Diffusion coefficient of a generalized exclusion process with up to 2 particles a site

Each site of an infinite chain holds 0 to 2 particles. Strings of adjacent sites change at these rates:
10 ⇌ 01: 2 both ways
11 ⇌ 02: 1/2 forward, 1 back
20 ⇌ 11: 1 forward, 1/2 back
21 ⇌ 12: 1 both ways
In equilibrium the sites are independent, and 0, 1, 2 have probabilities 2/5, 2/5, 1/5. Particles are conserved, so there is no gap: if nothing else is conserved, hydrodynamics predicts that a wave of small wave number k relaxes at the rate Dk². Bound the Green–Kubo coefficient D.

Bounds are rounded outwards (lower ones down, upper ones up). Percentages come from the printed bounds, and the one after “at least” is rounded down.

The density is 4/5, and the particle number's variance per site is χ = 14/25. By the Varadhan–Spohn formula, Dχ is the infimum of ΣPc(d + δG)². The sum is over the forward moves, of probability P, rate c and particle displacement d, and δG is the change in any weighted count G of local patterns. G = 0 gives Dχ ≤ (4/25)(2) + (4/25)(1/2) + (2/25) + (2/25) = 14/25, so D ≤ 1.

Upper bounds. Let N count a pattern, with * for any site. Scaling one count optimally removes b²/A, where b = ΣPc·d·δG and A = ΣPc·δG². For G = N(12) − N(21), the flux Pc splits by (d, δG) as (1, −1): 48/625, (1, 0): 38/125, (1, 1): 96/625, (1, 2): 16/625. The distinct gains from a pattern of up to 3 sites that contains no 0, alone or less its mirror image:
G | b | A | D ≤
N(12) | 8/125 | 4/25 | 0.9543
N(112) | 16/625 | 308/3125 | 0.9882
N(122) | 8/625 | 132/3125 | 0.9931
N(12) − N(21) | 16/125 | 208/625 | 0.9121
N(112) − N(211) | 32/625 | 0.1608 | 0.9709
N(122) − N(221) | 16/625 | 0.06451 | 0.9819
Together, N(12) − N(21) and N(1*2) − N(2*1) have A = [[208,−72], [−72,256]]/625 and b = (16/125, 0). The weights −A⁻¹b = (−320/751, −90/751) remove b·A⁻¹b, and give D ≤ 0.9027.

Lower bounds. Take other reversible rates a, of either sign, on the same moves, such that forward minus backward rates in a window equal h(window less its last site) − h(window less its first). Then ΣPa·δG = 0 for every G, and Cauchy–Schwarz gives Dχ ≥ (ΣPad)²/Σ(Pa²/c).
With each rule padded to 2 sites, take a = 5 for 10→01, 3 for 11→02, 6 for 20→11, 1 for 21→12. Then h = 5[1] + 6[2], where brackets test a pattern. So Dχ ≥ (46/25)²/(196/25), and D ≥ 529/686.
With each rule padded to 4 sites, take a = 18 for 0100→0010, 19 for 0101→0011, 14 for 0102→0012, 19 for 1100→1010, 20 for 1101→1011, 15 for 1102→1012, 14 for 2100→2010, 15 for 2101→2011, 10 for 2102→2012, 6 for 0110→0020, 9 for 0111→0021, 10 for 0112→0022, 4 for 1110→1020, 7 for 1111→1021, 8 for 1112→1022, 2 for 2110→2020, 5 for 2111→2021, 6 for 2112→2022, 12 for 0200→0110, 8 for 0201→0111, 4 for 0202→0112, 18 for 1200→1110, 14 for 1201→1111, 10 for 1202→1112, 20 for 2200→2110, 16 for 2201→2111, 12 for 2202→2112, 4 for 0210→0120, 7 for 0211→0121, 6 for 0212→0122, 7 for 1210→1120, 10 for 1211→1121, 9 for 1212→1122, 6 for 2210→2120, 9 for 2211→2121, 8 for 2212→2122. Then h = 18[*1*] + [*11] − 4[*12] + 12[*2*] + 6[*21] + 8[*22] − [1*1] + 4[1*2] + [11*] − 5[111] − 8[112] + 6[12*] − 2[121] − 10[122] + 4[2*1] + 8[2*2] − 4[21*] − 8[211] − 6[212] + 8[22*] − 10[221] − 16[222]. So Dχ ≥ (672/125)²/(36312/625), and D ≥ 0.8883.

Optimizing over all patterns, or all such rates, within a window:
sites | independent choices of a | D ≥ | D ≤ | seconds
2 | 2 | 0.7714 | 0.9121 | <0.01
3 | 2 | 0.7714 | 0.9023 | 0.01
4 | 8 | 0.8894 | 0.9011 | 0.07
5 | 16 | 0.8925 | 0.9009 | 0.9
6 | 54 | 0.8992 | – | 0.6

So 0.8992 ≤ D ≤ 0.9009, a width of 0.19% of the upper bound. The uncorrelated estimate G = 0 is too high by at least 11%. With the same rates at other densities (a on 5 sites, G on 4):
density | bound from G = 0 | D ≥ | D ≤
20/181 | 1.724 | 1.714 | 1.716
8/25 | 1.388 | 1.339 | 1.345
24/17 | 0.8261 | 0.7498 | 0.7537
180/101 | 0.8656 | 0.8450 | 0.8458